Choosing moments to bound the energy of a seven-site cluster with 10 bonds in the Hubbard model

The seven sites have one orbital each, and the 10 bonds are 1–2–…–7, 1–5, 2–5, 2–6 and 4–7. The Hamiltonian is H = −t Σ hᵢⱼ + U Σ nᵢ↑nᵢ↓, where hᵢⱼ = Σσ (c†ᵢσ cⱼσ + h.c.) hops along a bond. Here t = 1 and U = 6, so energies are in units of t.

E₀ is the lowest energy of this finite lattice model with four electrons. Which of 11 families of constraints raise a lower bound on it most?

Bounds are rounded outwards (lower ones down, upper ones up), and in the table of candidates, shares between 1.5% and 2% are rounded down. Unless stated otherwise, gaps and percentages come from the printed numbers.

The one-electron levels are −3.064, −1.087, −0.640, 0, 0.669, 1.861 and 2.261, so four free electrons close a shell below a gap of 0.447, at a total of −8.30. With the interaction, the best determinant found, with Sᶻ = 1, gives E₀ ≤ −5.773, and a Lanczos vector of spin 1 over 441 determinants gives E₀ ≤ −6.521. Their difference, 0.748, serves as the correlation energy.

A ground state makes the matrix ⟨A†B⟩ positive semidefinite for A, B in any list of operators, and has ⟨A†(Σnᵢ − 4)⟩ = 0, so the least ⟨H⟩ under these conditions is a lower bound. The first list has 1, cᵢσ, nᵢ, nᵢ↑nᵢ↓, cᵢ↑cᵢ↓, the spins Sᵢ and their adjoints. Averaging over spin rotations leaves 161 unknown moments, and the bound is −8.301, which up to rounding is no better than dropping the interaction. No state has the optimal moments found. They make site 4 empty, single and double with probabilities p₀ = 0.181, p₁ = 0.819 and p₂ = 0.000, for which Cauchy–Schwarz limits √(⟨h₃₄⟩² + ⟨h₄₅⟩² + ⟨h₄₇⟩²) to √(8p₁)(√p₀ + √p₂) = 1.09, yet they have √(0.792² + 0.308² + 1.542²) = 1.76.

At site 4 the equations of motion are
  [c₄↑, H] = −c₃↑ − c₅↑ − c₇↑ + 6n₄↓c₄↑,
  [n₄↓c₄↑, H] = 6n₄↓c₄↑ − (n₄↓c₃↑ − S⁻₄c₃↓ + c†₃↓c₄↑c₄↓) − (n₄↓c₅↑ − S⁻₄c₅↓ + c†₅↓c₄↑c₄↓) − (n₄↓c₇↑ − S⁻₄c₇↓ + c†₇↓c₄↑c₄↓).
They suggest some of these 11 candidates, each taken together with adjoints, spin-rotated images and i ↔ j:
- Hubbard operators: nᵢ↓cᵢ↑ on the 7 sites
- bond hops: c†ᵢσ cⱼσ′ on the 10 bonds
- spin-dressed electrons: Sᶻᵢcⱼ↑ + S⁻ᵢcⱼ↓ on the 10 bonds
- charge-dressed electrons: nᵢcⱼ↑ on the 10 bonds
- pair-dressed holes: c†ⱼ↓cᵢ↑cᵢ↓ on the 10 bonds
- electron triples: cᵢ↑cᵢ↓cⱼ↑ on the 10 bonds
- distant pair dressings: c†ₖ↓cᵢ↑cᵢ↓ on the 10 pairs i, k two bonds apart
- distant pairs: cᵢσ cₖσ′ on the 10 pairs i, k two bonds apart
- two-site density matrices: ρ ⪰ 0 on the 10 bonds
- three-site density matrices: ρ ⪰ 0 on the 17 connected triples
- stationarity conditions: ⟨[H, A†B]⟩ = 0, true of any eigenstate, for A and B of the form cᵢ↑ or nᵢ↓cᵢ↑

Each round tries every candidate left. The table gives the share of the remaining gap that it closes, and the best is kept. A row ends when its family is kept. We stop after six rounds. Figures for sets whose bounds aren't printed use unrounded values.

candidate | round 1 | round 2 | round 3 | round 4 | round 5 | round 6
Hubbard operators | 54%
bond hops | 40% | 16% | 4% | 1% | 1.9% | 1%
spin-dressed electrons | 0% | 61%
charge-dressed electrons | 8% | 35% | 21% | 10% | 13% | 15%
pair-dressed holes | 46% | 17% | 11% | 10% | 16%
electron triples | 0% | 0% | 1% | 0.2% | 1% | 1.7%
distant pair dressings | 8% | 15% | 7% | 12%
distant pairs | 0% | 3% | 1.7% | 0% | 3% | 0.1%
two-site density matrices | 29% | 11% | 4% | 0% | 0% | 0%
three-site density matrices | 52% | 51% | 28%
stationarity conditions | 0% | 12% | 2% | 3% | 4% | 7%

round | added | moments | largest block | seconds for the kept set | E₀ ≥ | gap/correlation energy
1 | Hubbard operators | 224 | 14 | 0.08 | −7.335 | 109%
2 | spin-dressed electrons | 571 | 34 | 0.2 | −6.837 | 42%
3 | three-site density matrices | 1532 | 34 | 2.2 | −6.749 | 30%
4 | distant pair dressings | 2004 | 54 | 6.6 | −6.721 | 27%
5 | pair-dressed holes | 2526 | 74 | 8.4 | −6.689 | 22%
6 | charge-dressed electrons | 3158 | 94 | 16 | −6.663 | 19%

The spin-dressed electrons work together with the Hubbard operators: they raise the bound by under 0.001 in round 1, but by 0.498 in round 2. Once the spin-dressed electrons are in, the gain from three-site density matrices falls from 0.415 to 0.088. Leaving one family out of the final set multiplies its gap by 1.34 (Hubbard operators), 1.69 (spin-dressed electrons), 1.26 (three-site density matrices), 1.25 (distant pair dressings), 1.23 (pair-dressed holes) and 1.18 (charge-dressed electrons).

Here are some uncertified moments of the optima found, beside the trial state's. Spin correlations are left out where the energy needn't fix them yet.

moment | round 1 | round 2 | round 6 | trial state
⟨n₁⟩ | 0.484 | 0.547 | 0.555 | 0.491
⟨n₂⟩ | 0.568 | 0.565 | 0.572 | 0.575
⟨n₃⟩ | 0.644 | 0.600 | 0.601 | 0.655
⟨n₄⟩ | 0.624 | 0.580 | 0.562 | 0.548
⟨n₅⟩ | 0.504 | 0.543 | 0.548 | 0.557
⟨n₆⟩ | 0.549 | 0.539 | 0.534 | 0.549
⟨n₇⟩ | 0.627 | 0.626 | 0.628 | 0.626
⟨n₁↑n₁↓⟩ | 0.004 | 0.010 | 0.012 | 0.012
⟨n₂↑n₂↓⟩ | 0.014 | 0.024 | 0.028 | 0.030
⟨n₃↑n₃↓⟩ | 0.005 | 0.006 | 0.006 | 0.008
⟨n₄↑n₄↓⟩ | 0.007 | 0.013 | 0.012 | 0.011
⟨n₅↑n₅↓⟩ | 0.015 | 0.022 | 0.025 | 0.028
⟨n₆↑n₆↓⟩ | 0.010 | 0.013 | 0.014 | 0.018
⟨n₇↑n₇↓⟩ | 0.004 | 0.007 | 0.006 | 0.006
⟨h₁₂⟩ | 0.964 | 0.912 | 0.896 | 0.913
⟨h₁₅⟩ | 0.797 | 0.837 | 0.830 | 0.849
⟨h₂₃⟩ | 0.572 | 0.521 | 0.501 | 0.483
⟨h₂₅⟩ | 0.943 | 0.933 | 0.944 | 0.966
⟨h₂₆⟩ | 0.529 | 0.620 | 0.644 | 0.623
⟨h₃₄⟩ | 0.976 | 0.879 | 0.837 | 0.828
⟨h₄₅⟩ | 0.319 | 0.375 | 0.372 | 0.368
⟨S₁·S₂⟩ | – | −0.104 | −0.112 | −0.114
⟨S₁·S₅⟩ | – | −0.073 | −0.084 | −0.093
⟨S₂·S₃⟩ | – | −0.035 | −0.013 | −0.010
⟨S₂·S₅⟩ | – | −0.144 | −0.149 | −0.154
⟨S₂·S₆⟩ | – | −0.049 | −0.050 | −0.037
⟨S₃·S₄⟩ | – | −0.055 | −0.044 | −0.024

With the multipliers checked in interval arithmetic, the families kept give −6.663 ≤ E₀ ≤ −6.521. For other values of U, here is the bracket with the first list and Hubbard operators, and the share of it that one more family closes.

U | −8 | −2 | 1 | 2 | 4 | 8 | 16
E₀ ≤ | −18.620 | −9.977 | −7.743 | −7.331 | −6.797 | −6.330 | −5.942
E₀ ≥ | −19.192 | −10.261 | −7.878 | −7.691 | −7.477 | −7.235 | −7.034
bond hops | 0% | 0.1% | 17% | 14% | 15% | 17% | 20%
spin-dressed electrons | 14% | 30% | 71% | 66% | 60% | 62% | 62%
charge-dressed electrons | 42% | 39% | 46% | 36% | 33% | 36% | 39%
pair-dressed holes | 18% | 21% | 35% | 24% | 18% | 15% | 10%
electron triples | 0% | 0% | 0% | 0% | 0% | 0% | 0%
distant pair dressings | 12% | 24% | 27% | 21% | 18% | 13% | 7%
distant pairs | 0% | 0% | 0% | 1% | 3% | 2% | 1%
two-site density matrices | 3% | 3% | 11% | 9% | 10% | 12% | 13%
three-site density matrices | 41% | 36% | 55% | 49% | 49% | 52% | 52%
stationarity conditions | 2% | 2% | 13% | 11% | 11% | 13% | 13%